Stretching zero-point energy of dichloro(methoxy)methane

Consider the 8 bonds of dichloro(methoxy)methane (SMILES COC(Cl)Cl), with the dihedral H–C–O–C near 45°, leaving out all other motion: 1 is C–Cl (1.841 Å, a = 1.74 Å⁻¹); 2 is C–O (1.353 Å, a = 2.17 Å⁻¹); 3 is C–O (1.421 Å, a = 2 Å⁻¹); 4 is C–Cl (1.780 Å, a = 1.74 Å⁻¹); 5 is C–H (1.102 Å, a = 2 Å⁻¹); 6 is C–H (1.102 Å, a = 1.94 Å⁻¹); 7 is C–H (1.097 Å, a = 1.92 Å⁻¹); 8 is C–H (1.106 Å, a = 1.96 Å⁻¹). With Δrᵢ a bond's extension and aᵢ its Morse parameter, let xᵢ = aᵢΔrᵢ ∈ ℝ, pᵢ = −i∂/∂xᵢ and yᵢ = 1 − exp(−xᵢ). Wilson's kinetic matrix and B3LYP/def2-SVP force constants, rounded and without couplings under 0.4%, give symmetric matrices g and f. In cm⁻¹, H = p·gp + y·fy, with

p·gp = 5.71(p₁² + p₄²) + 11.6p₂² + 9.83p₃² + 72.5p₅² + 68.2p₆² + 66.8p₇² + 69.7p₈² − 4(p₁p₂ + p₃p₈) − 2.9p₁p₄ − 2.4p₁p₅ − 3.9(p₂p₃ + p₃p₆) − 3.4p₂p₄ − 4.9p₂p₅ − 3.1p₃p₇ − 3p₄p₅ − 3.5(p₆p₇ + p₆p₈ + p₇p₈),
y·fy = 19800y₁² + 34600y₂² + 33500(y₃² + y₈²) + 26900y₄² + 32700y₅² + 35100y₆² + 37300y₇² + 9700y₁y₂ − 1000y₁y₃ + 7300y₁y₄ + 1300y₁y₅ + 260(y₁y₆ + y₁y₈) + 2500y₂y₃ + 8000y₂y₄ + 2600y₂y₅ − 890y₂y₆ − 330y₂y₇ − 440y₂y₈ − 570y₃y₄ + 2700y₃y₆ + 1700y₃y₇ + 3000y₃y₈ + 1100y₄y₅ + 320(y₆y₇ + y₇y₈) + 420y₆y₈.

Bound its lowest eigenvalue E. All claims are about this model, not about experiment.

Bounds, including any figure marked "at least", are rounded outwards (lower ones down, upper ones up); within lower bounds, ε and d·η/2 are rounded up, and the bonds' energies down. The percentages below come from the printed numbers.

Uncoupled, each bond would be a Morse oscillator with energy √(gᵢᵢfᵢᵢ) − gᵢᵢ/4, in all 334.813 + 630.630 + 571.394 + 390.490 + 1521.599 + 1530.147 + 1561.793 + 1510.629 = 8051.495. Since |2gᵢⱼpᵢpⱼ| ≤ ε(gᵢᵢpᵢ² + gⱼⱼpⱼ²) for ε = |gᵢⱼ|/√(gᵢᵢgⱼⱼ), and likewise for f, paying for the cross terms leaves the shares (0.441, 0.277, 0.603, 0.463, 0.782, 0.872, 0.887, 0.871) of the gᵢᵢ and (0.598, 0.581, 0.823, 0.68, 0.916, 0.93, 0.96, 0.93) of the fᵢᵢ. So E ≥ 172.04 + 253.34 + 402.77 + 219.24 + 1288.97 + 1378.43 + 1441.78 + 1360.09 = 6516.66, and with one quantum in bond 1 the next level is at least 6856.96.

Completing a square with any vector field F(x) gives p·gp ≥ div F − F·g⁻¹F. Take F = N(y − η) for a matrix N with diagonal d, so that div F = Σdᵢ(1 − yᵢ), and put η = f⁻¹d/2. What remains is a quadratic form, and

E ≥ tr N − d·η/2 whenever f − Nᵀg⁻¹N ⪰ 0.

For N = diag(241.5, 444, 451.4, 278.3, 1438.4, 1481, 1515.1, 1466.3) that matrix has the pivots 7440, 13600, 10500, 9970, 1320, 2330, 1770, 3.85, and E ≥ 7316 − 64.90. The choice N = √(gf) makes the matrix vanish. Its trace is half the sum of the harmonic frequencies 596.5, 768.2, 1083.5, 1277.8, 3017.7, 3076.5, 3107.5, 3174.5, which before their rounding is at least 8051.16. It has d = (311.09, 614.24, 564.29, 372.90, 1538.11, 1546.03, 1577.70, 1526.81) and η = (0.00431, 0.00715, 0.00586, 0.00487, 0.0231, 0.0216, 0.0209, 0.0223), whose unrounded values give d·η/2 ≤ 73.40.

From above, take the product of exp(−bᵢ(1 − mᵢ)xᵢ + bᵢyᵢ), with b = (58.89, 54.61, 58.38, 68.64, 21.24, 22.69, 23.63, 21.92) and means ⟨y⟩ = m = (0.00486, 0.00732, 0.00601, 0.00513, 0.0231, 0.0217, 0.0209, 0.0223). Its energy is 3990.64 (kinetic) + 3990.43 (variances) + 74.03 (m·fm). Ritz's method multiplies it by polynomials in y. Each distance below is to the best opposite bound, 7977.76 or 7978.10, relative to the anharmonic correction 73.40.

method | bound | distance | time
N diagonal | ≥ 7251.10 | 990% | 40 ms
N on bonds that meet (34 entries) | ≥ 7944.7 | 46% | 70 ms
N full (64 entries) | ≥ 7977.76 | 0.46% | 40 ms
degree 0 (1 function) | ≤ 8055.2 | 106% | 50 ms
degree 2 (45 functions) | ≤ 7984.1 | 8.6% | 60 ms
degree 4 (495 functions) | ≤ 7978.58 | 1.1% | 90 ms
degree 6 (3003 functions) | ≤ 7978.10 | 0.46% | 200 ms

Temple's inequality cannot start, since 6856.96 is 1120 below the trial energy. So 7977.76 ≤ E ≤ 7978.10 for dichloro(methoxy)methane, and the uncoupled value is too high by at least 73.

Forcing some entries of N to zero, and maximizing its trace again, shows what the 5 kinds of pair with the largest |NᵢⱼNⱼᵢ| are worth; the loss is the fall in the lower bound. Couplings are relative to the geometric mean of the diagonal, and the correlation of the y's is the Ritz state's.

pairs | bonds | in g | in f | correlation | loss
(2,3) | C–O, C–O | −0.183 | 0.037 | −0.113 | 71
(1,4) | C–Cl, C–Cl | −0.254 | 0.158 | −0.205 | 56
(1,2) | C–Cl, C–O | −0.246 | 0.185 | −0.200 | 42
(3,8) | C–O, C–H | −0.076 | 0.045 | −0.055 | 26
(2,4) | C–O, C–Cl | −0.209 | 0.131 | −0.154 | 52

For other masses, recalculate the full N, and the Ritz value at degree 6 with b and m adapted to the new g. A deuteron on bond 5 makes g₅₅ = 39.07 and 7572.49 ≤ E ≤ 7572.85. A deuteron on bond 6 makes g₆₆ = 36.75 and 7572.50 ≤ E ≤ 7572.84. A deuteron on bond 7 makes g₇₇ = 35.99 and 7564.39 ≤ E ≤ 7564.72. A deuteron on bond 8 makes g₈₈ = 37.6 and 7578.29 ≤ E ≤ 7578.62. In this model deuterium therefore prefers bond 7 (C–H), by at least 7.7 cm⁻¹.

Gaps and ratios use the printed bounds unless stated. Intermediate decimals and uncertified values are each rounded from full precision. The final lower bound is that of the full N, kept to eight decimals.